Three charges, L = 1 with even parity: a moment bootstrap for the energy, and which identities to add

Particles 1, 2 and 3 move with masses 1, 1 and 4 and charges −1, −1 and 4, and their centre of mass is at rest. The distances of 1 and 2 from 3 are a and b, and from each other u. Throughout, ∇² stands for Σ∇ᵢ²/mᵢ and ∇f·∇g for Σ∇ᵢf·∇ᵢg/mᵢ, summed over the moving particles. E is the lowest level with orbital angular momentum 1 and even parity. In units with ħ = 1, in which the Coulomb energy of unit charges at unit distance is 1,
  H = −∇²/2 + V, with V = −4/a − 4/b + 1/u.
A large variational calculation gives E ≈ −2.70880 (computed), and the continuum for this symmetry starts at −1.6 (the symmetry rules out s orbitals). The task is to prove a lower bound without a basis set.

The configurations are |a − b| ≤ u ≤ a + b. The cosines of the triangle's angles at 1, 2 and 3 are c₁ = (a² + u² − b²)/(2au), c₂ = (b² + u² − a²)/(2bu) and c = (a² + b² − u²)/(2ab). The Cartesian coordinates x₁, y₁, x₂, y₂ are measured from 3. The lowest state with angular momentum 0 about the z axis is unique and has no nodes beyond those that its symmetry forces, so it is χ times a function of a, b and u that is symmetric in a and b, where χ = x₁y₂ − y₁x₂. As ∇²χ = 0, ∇²(χf) = χΔf, where Δf = ∇²f + 2∇χ·∇f/χ. Then
  |∇a|² = 5/4, |∇b|² = 5/4, |∇u|² = 2, ∇a·∇b = c/4, ∇a·∇u = c₁, ∇b·∇u = c₂, Δa = 5/a, Δb = 5/b, Δu = 8/u.

Let ψ be the lowest state, ⟨X⟩ the mean of X with weight |ψ|², and g = ∇ ln(ψ/χ). For any function f, ⟨f(H − E)⟩ = 0, which after integrating by parts reads
  ⟨f|g|²/2 + f(V − E) − Δf/4⟩ = 0.
For any vector field Y, integrating by parts gives
  ⟨Y·g + div Y/2⟩ = 0,
where div includes the weight |χ|², so that div(h∇v) = ∇h·∇v + hΔv. Here Y and ∇f must stay bounded near the charges, have no jumps, and grow at most like a power, so that no boundary term is left. The bootstrap keeps a few of these identities, forgets that they come from a wave function, and allows any probability distribution of the configuration and of g that satisfies them. The bound is the lowest energy of any allowed distribution. An identity that this distribution already satisfies can't improve it alone. One that it violates may not either, if other distributions tie with it. To prove a bound, add the identities with multipliers, so that f and Y become sums, and κ multiplies the virial theorem, ⟨|g|²/2 − V′/2⟩ = 0, where V′ is the derivative of V with respect to a dilation, which multiplies each term by its degree in length. Completing the square in g gives
  ⟨f(V − E) − κV′/2 − Δf/4 + div Y/2 − |Y|²/(2(f + κ))⟩ ≤ 0, provided that f ≥ 0 and f + κ ≥ 0.
So if the function in these brackets is nowhere negative with E₀ in place of E, then (E − E₀)⟨f⟩ ≥ 0, and E ≥ E₀. “Proved” means that this was verified rigorously for all configurations by Bernstein subdivision. Proved bounds are rounded down, and the gaps and their percentages come from the bounds and E as printed. Limits are for ε → 0⁺, and a vanishing probability can still add to a mean that is large there. The distributions are rounded, so they meet even the kept identities only to within about 3% of their terms.

Each round scans a list of 25 simple identities for single additions, taking each f with its matching Y. It also looks for groups, by adding all the identities up to some degree and, if they gain, dropping the least useful in turn. It sets aside additions that gain too little, are numerically doubtful, or would bring more than 8 new identities or 20 in all. Of the rest it keeps the one with the largest estimate of ln(old gap/new gap)/(n + 1), even if another has a better bound. Here n is the number of identities added, and the gap is to the computed E. Any other additions shown are picked afterwards, and only if their bounds are worse and don't nearly tie. The tests on the distributions also come afterwards, and play no part in the choice.

Start with (1) and (2):
  (1) f = 1: ⟨|g|²⟩/2 − 4⟨1/a⟩ − 4⟨1/b⟩ + ⟨1/u⟩ − E = 0.
  (2) Y = ∇a + ∇b: ⟨∇a·g⟩ + ⟨∇b·g⟩ + 5⟨1/a⟩/2 + 5⟨1/b⟩/2 = 0.
With f = 1 and Y = 1.6∇a + 1.6∇b, E ≥ −3.84 is proved, which leaves a gap of 1.1 to the computed E.
The allowed distribution with the lowest energy is about this one (computed), which no wave function has:
  probability 1 at a = 1/ε + 2, b = 2, u = 1/ε (particle 1 far away, in line on the same side of 3), with g = −1.6∇a − 1.6∇b
  probability 1.4ε at a = 2 + ε, b = ε, u = 2 (particle 2 at 3, in line on the same side of 3), with g = −1.6∇a − 1.6∇b

Round 1. Some of the candidate identities, tested on this distribution with E = −3.84:
  (3) f = a + b: ⟨(a + b)|g|²⟩/2 − 5⟨1/a⟩/4 − 5⟨1/b⟩/4 − 8 − 4⟨a/b⟩ + ⟨a/u⟩ − 4⟨b/a⟩ + ⟨b/u⟩ − E⟨a + b⟩ = 0.
    Here the left side tends to +∞.
  (4) Y = a∇b + b∇a: ⟨b∇a·g⟩ + ⟨a∇b·g⟩ + 5⟨a/b⟩/2 + 5⟨b/a⟩/2 + ⟨c⟩/4 = 0.
    Here the left side tends to −∞.
  (5) Y = ∇u: ⟨∇u·g⟩ + 4⟨1/u⟩ = 0.
    Here the left side is 0 + 0 ≈ 0.00.
  (6) Y = a∇a + b∇b: ⟨a∇a·g⟩ + ⟨b∇b·g⟩ + 25/4 = 0.
    Here the left side tends to −∞.
  (7) The virial theorem, from ⟨[H, G]⟩ = 0 for the generator G of dilations: ⟨|g|²⟩/2 − 2⟨1/a⟩ − 2⟨1/b⟩ + ⟨1/u⟩/2 = 0.
    Here the left side is 3.84 + 0 − 3.80 + 0 ≈ 0.04.
  (8) Y = a∇u + b∇u: ⟨(a + b)∇u·g⟩ + ⟨c₁ + c₂⟩/2 + 4⟨a/u⟩ + 4⟨b/u⟩ = 0.
    Here the left side is 0 + 0 + 4.00 + 0 ≈ 4.00.
Adding identities to those kept so far would give (computed):
  (5): no gain (meaning under about 1% of what is left to gain)
  (3), (4) and (6): E ≥ −2.94
  (7): no gain
  (3), (4) and (8): E ≥ −2.84
Keep (3), (4) and (8). Leaving one of them out would give, for example (computed):
  (3) and (4) alone: E ≥ −2.95
With f = 1 + 0.143a + 0.143b and Y = (1.72 + 0.25b)∇a + (1.72 + 0.25a)∇b + (0.06a + 0.06b)∇u, E ≥ −2.845 is proved, which leaves a gap of 0.14.
The allowed distribution with the lowest energy is about this one (computed), which no wave function has:
  probability 1 at a = 2.1, b = 0.9, u = 2.08 (76° apart as seen from 3), with g = −1.36∇a − 1.57∇b − 0.13∇u
  probability 0.35ε² at a = 1/ε² + 0.5/ε, b = 0.5/ε, u = 1/ε² + 1/ε (both far away, in line on opposite sides of 3), with g = −1.75∇b − 0.42∇u

Round 2. Some of the candidate identities, tested on this distribution with E = −2.845:
  (9) f = u: ⟨u|g|²⟩/2 − 2⟨1/u⟩ + 1 − 4⟨u/a⟩ − 4⟨u/b⟩ − E⟨u⟩ = 0.
    Here the left side is 7.31 − 0.96 + 1.00 − 3.96 − 9.24 + 6.91 ≈ 1.06.
  (10) Y = u∇a + u∇b: ⟨u∇a·g⟩ + ⟨u∇b·g⟩ + ⟨c₁ + c₂⟩/2 + 5⟨u/a⟩/2 + 5⟨u/b⟩/2 = 0.
    Here the left side is −3.97 − 5.21 + 0.55 + 2.48 + 5.78 ≈ −0.37.
  (11) Y = u∇u: ⟨u∇u·g⟩ + 5 = 0.
    Here the left side is −4.65 + 5.00 ≈ 0.35.
  (6) as above.
    Here the left side is −4.01 − 1.86 + 6.25 ≈ 0.38.
  (7) as above.
    Here the left side is 3.04 − 0.95 − 2.22 + 0.24 ≈ 0.11.
Adding identities to those kept so far would give (computed):
  (6), (7), (9), (10) and (11): E ≥ −2.736
  (7): E ≥ −2.840
  (11): E ≥ −2.821
Keep (6), (7), (9), (10) and (11). Leaving one of them out would give, for example (computed):
  (7), (9), (10) and (11) alone: E ≥ −2.748
  (6), (9), (10) and (11) alone: E ≥ −2.752
With f = 1 + 0.6741a + 0.6741b + 0.644u, Y = (2.62 + 0.5a + 1.309b + 0.8u)∇a + (2.62 + 1.309a + 0.5b + 0.8u)∇b + (−0.121a − 0.121b + 0.54u)∇u and κ = 0.7, E ≥ −2.738 is proved, which leaves a gap of 0.029.

Round 3. Some of the candidate identities:
  (12) f = u²: ⟨u²|g|²⟩/2 − 5 − 4⟨u²/a⟩ − 4⟨u²/b⟩ + ⟨u⟩ − E⟨u²⟩ = 0.
  (13) Y = u²∇a + u²∇b: ⟨u²∇a·g⟩ + ⟨u²∇b·g⟩ + 5⟨u²/a⟩/2 + 5⟨u²/b⟩/2 + ⟨u(c₁ + c₂)⟩ = 0.
  (14) f = au + bu: ⟨(au + bu)|g|²⟩/2 − ⟨c₁ + c₂⟩/2 − 2⟨a/u⟩ − 5⟨u/a⟩/4 − 2⟨b/u⟩ − 5⟨u/b⟩/4 + ⟨a⟩ − 4⟨au/b⟩ − 4⟨bu/a⟩ + ⟨b⟩ − 8⟨u⟩ − E⟨au + bu⟩ = 0.
  (15) Y = au∇b + bu∇a: ⟨bu∇a·g⟩ + ⟨au∇b·g⟩ + 5⟨au/b⟩/2 + 5⟨bu/a⟩/2 + ⟨ac₂⟩/2 + ⟨bc₁⟩/2 + ⟨uc⟩/4 = 0.
  (16) Y = au∇a + bu∇b: ⟨au∇a·g⟩ + ⟨bu∇b·g⟩ + 25⟨u⟩/4 + ⟨ac₁⟩/2 + ⟨bc₂⟩/2 = 0.
  (17) f = a² + b²: ⟨(a² + b²)|g|²⟩/2 − 25/4 − 4⟨a²/b⟩ + ⟨a²/u⟩ − 4⟨a⟩ − 4⟨b²/a⟩ + ⟨b²/u⟩ − 4⟨b⟩ − E⟨a² + b²⟩ = 0.
  (18) Y = a²∇b + b²∇a: ⟨b²∇a·g⟩ + ⟨a²∇b·g⟩ + 5⟨a²/b⟩/2 + 5⟨b²/a⟩/2 + ⟨ac⟩/4 + ⟨bc⟩/4 = 0.
  (19) Y = a²∇a + b²∇b: ⟨a²∇a·g⟩ + ⟨b²∇b·g⟩ + 15⟨a⟩/4 + 15⟨b⟩/4 = 0.
Adding identities to those kept so far would give (computed):
  (12) and (13): no gain
  (14), (15) and (16): E ≥ −2.7296
  (5): E ≥ −2.7337
  (17), (18) and (19): E ≥ −2.7257
Keep (17), (18) and (19). With f = 1 + 0.614a + 0.614b + 0.675u + 0.0043a² + 0.0043b², Y = (2.474 + 0.5a + 1.25b + 0.83u − 0.004a² + 0.007b²)∇a + (2.474 + 1.25a + 0.5b + 0.83u + 0.007a² − 0.004b²)∇b + (−0.127a − 0.127b + 0.55u)∇u and κ = 0.7, E ≥ −2.726 is proved, which leaves a gap of 0.017.
The allowed distribution with the lowest energy is about this one (computed), which no wave function has:
  probability 0.832 at a = 2.14, b = 1.22, u = 2.59 (97° apart as seen from 3), with g = −1.3∇a − 1.43∇b − 0.18∇u
  probability 0.12 at a = 1.5, b = 0.4, u = 1.1 (in line on the same side of 3), with g = −1.28∇a − 1.51∇b − 0.1∇u
  probability 0.048 at a = 5, b = 2.9, u = 2.1 (in line on the same side of 3), with g = −1.27∇a − 1.49∇b − 0.019∇u
  probability 0.4ε³ at a = 1/ε + ε, b = ε, u = 1/ε (particle 2 at 3, particle 1 far away, in line on the same side of 3), with g = 0.93∇a − 1.63∇b
  probability 0.035ε⁴ at a = 1/ε² + 0.5/ε, b = 0.5/ε, u = 1/ε² + 1/ε (both far away, in line on opposite sides of 3), with g = 0.93∇a − 1.63∇b
  probability 0.024ε² at a = ε + ε², b = ε, u = ε² (both at 3, in line on the same side of 3), with g = −1.46∇a − 1.46∇b

Round 4. Some of the candidate identities, tested on this distribution with E = −2.726:
  (20) Y = ab∇u: ⟨ab∇u·g⟩ + 4⟨ab/u⟩ + ⟨ac₂⟩/2 + ⟨bc₁⟩/2 = 0.
    Here the left side is −4.93 + 4.94 + 0.30 + 0.54 ≈ 0.85.
  (5) as above.
    Here the left side is −1.92 + 1.91 ≈ −0.01.
  (21) Y = u²∇u: ⟨u²∇u·g⟩ + 6⟨u⟩ = 0.
    Here the left side is −13.0 + 14.3 ≈ 1.3.
  (22) Y = a²∇u + b²∇u: ⟨(a² + b²)∇u·g⟩ + 4⟨a²/u⟩ + 4⟨b²/u⟩ + ⟨ac₁⟩ + ⟨bc₂⟩ = 0.
    Here the left side is −11.5 + 9.2 + 2.8 + 2.0 + 0.4 ≈ 2.9.
  (23) Y = au∇u + bu∇u: ⟨(au + bu)∇u·g⟩ + 5⟨a⟩ + 5⟨b⟩ + ⟨u(c₁ + c₂)⟩/2 = 0.
    Here the left side is −16.7 + 11.0 + 6.0 + 1.6 ≈ 1.9.
Adding identities to those kept so far would give (computed):
  (20): E ≥ −2.7240
  (5): E ≥ −2.7252
  (21): E ≥ −2.7248
  (22): E ≥ −2.7204
  (23): E ≥ −2.7243
Keep (22). With f = 1 + 0.7839a + 0.7839b + 0.717u + 0.06a² + 0.06b², Y = (2.716 + 0.8a + 1.562b + 0.84u + 0.054a² + 0.096b²)∇a + (2.716 + 1.562a + 0.8b + 0.84u + 0.096a² + 0.054b²)∇b + (−0.2113a − 0.2113b + 0.67u + 0.02a² + 0.02b²)∇u and κ = 0.9, E ≥ −2.7209 is proved, which leaves a gap of 0.012.
One more round was tried, but did not end in a better proved bound.

With 14 identities, the gap is 1.1% of the first one, and 1.1% of the binding energy.